Magnetization steps of spins 1/2 on a Möbius ladder with 9 rungs

All 18 sites have spin s = 1/2. H = Σ J Sᵢ·Sⱼ over 27 bonds:
J = 4 on the path 1–2–…–18, 1–18
J = 1 on 1–10, 2–11, 3–12, 4–13, 5–14, 6–15, 7–16, 8–17, 9–18
Bound the lowest energy E(S) of each total spin. With M the total Sᶻ, which M are provably the ground state's in H − hM?

Bounds on E(S) are rounded outwards (lower ones down, upper ones up). Gaps, steps and percentages come from the printed numbers.

The polarized state has E(9) = 18×1 + 9×0.25 = 20.25. A magnon Σ uᵢS⁻ᵢ lowers this by ε if εuᵢ = Σⱼ J sⱼ(uᵢ − uⱼ). Here Σⱼ J sⱼ is 4.5 on every site, which leads to ε(ε − 3)²(ε − 6)²(ε − 9)(ε³ − 12ε² + 36ε − 24)²(ε³ − 15ε² + 63ε − 57)² = 0. The largest ε is 9. Magnons are bosons whose hard cores and SᶻSᶻ repulsion (J > 0) only raise the energy, so E(9 − k) ≥ 20.25 − 9k, and ε is the saturation field. A mode with this ε has u = 1 on {1,3,5,7,9,11,13,15,17} and −1 on {2,4,6,8,10,12,14,16,18}.

For S = 3, split H − 8M into solvable pieces and their symmetry images, whose minima add up to a lower bound. S(A) sums the spins on the sites A, and a ⊗ b → c gives the sizes of two spins and of their sum. M′ is a piece's own M:
  3.5 S₁·S₂ − 3.5M′ is least at 1/2 ⊗ 1/2 → 0: 3.5×(−0.75) − 3.5×0 = −2.625 [18 images]
  0.5 S(1,9)·S(10,18) − 0.5M′ is least at 1 ⊗ 1 → 0: 0.5×(−2) − 0.5×0 = −1 [9 images]
Bonds in several pieces get their full J: 3.5 + 0.5 = 4 on 1–2; 2×0.5 = 1 on 1–10 (and bonds equivalent by symmetry). The pieces' fields total 2×3.5 + 2×0.5 = 8 on every site. The sum is −18×2.625 − 9×1 = −56.25, so at M = S, E(S) ≥ −56.25 + 8S.

A moment bound minimizes ⟨H⟩ requiring only ⟨O†O⟩ ≥ 0 for spin polynomials O of a given degree (at degree 3, scalars and vectors on connected sites), and that S² acts as S(S+1) in the moments used. From degree 2 it also uses two facts about a sector's lowest state: ⟨[H, Sᵢ·Sⱼ×Sₖ]⟩ = 0, and ⟨[O, [H, O]]⟩ ≥ 0 for O = Σ c Sᵢ·Sⱼ. At S = 3 the sizes are 9 (<0.1 s), 317 (0.8 s) and 767 (2 s) moments. Certified bounds on E(S), with the pieces retuned for each S:
S | multiplets | magnons ≥ | pieces ≥ | degree 1 ≥ | degree 2 ≥ | degree 3 ≥ | trial ≤
8 | 17 | 11.250 | 11.250 | −24.751 | 11.249 | 11.249 | 11.250
7 | 135 | 2.250 | 2.250 | −32.751 | 2.121 | 2.494 | 2.643
6 | 663 | −6.750 | −6.750 | −39.751 | −6.290 | −5.752 | −5.430
5 | 2244 | −15.750 | −15.750 | −45.751 | −13.977 | −13.322 | −12.843
4 | 5508 | −24.750 | −24.250 | −50.751 | −20.724 | −20.025 | −19.466
3 | 9996 | −33.750 | −32.250 | −54.751 | −26.223 | −25.566 | −24.991
2 | 13,260 | −42.750 | −38.250 | −57.751 | −30.177 | −29.759 | −29.340
1 | 11,934 | −51.750 | −38.250 | −59.751 | −32.488 | −32.232 | −31.992
0 | 4862 | −60.750 | −38.250 | −60.751 | −33.450 | −33.300 | −33.209

Relative to the spectrum's width, about 20.25 + 33.209 = 53.459, the worst gaps to the trial energies are 52% for magnons (at S = 0), 17% for pieces (at S = 2), 67% for degree 1 (at S = 8), 2.4% for degree 2 (at S = 4) and 1.1% for degree 3 (at S = 3).

M = S is lowest wherever its trial energy − hS is below the lower bound − hS′ of every other spin S′. That proves these steps below saturation:
  M = 0 between h = 0 and −32.232 + 33.209 = 0.977
  M = 1 between h = −31.992 + 33.3 = 1.308 and −29.759 + 31.992 = 2.233
  M = 2 between h = −29.34 + 32.232 = 2.892 and −25.566 + 29.34 = 3.774
  M = 3 between h = −24.991 + 29.759 = 4.768 and −20.025 + 24.991 = 4.966
  M = 4 between h = −19.466 + 25.566 = 6.1 and −13.322 + 19.466 = 6.144
  M = 6 between h = −5.43 + 13.322 = 7.892 and 2.494 + 5.43 = 7.924
  M = 7 between h = 2.643 + 5.752 = 8.395 and 11.25 − 2.643 = 8.607
  M = 8 between h = 11.25 − 2.494 = 8.756 and 20.25 − 11.25 = 9
The widest of these, at M = 0, spans 11% of the saturation field. The table leaves M = 5 undecided. The graph is bipartite, so Lieb–Mattis gives S = 0 at h = 0 without any numerics.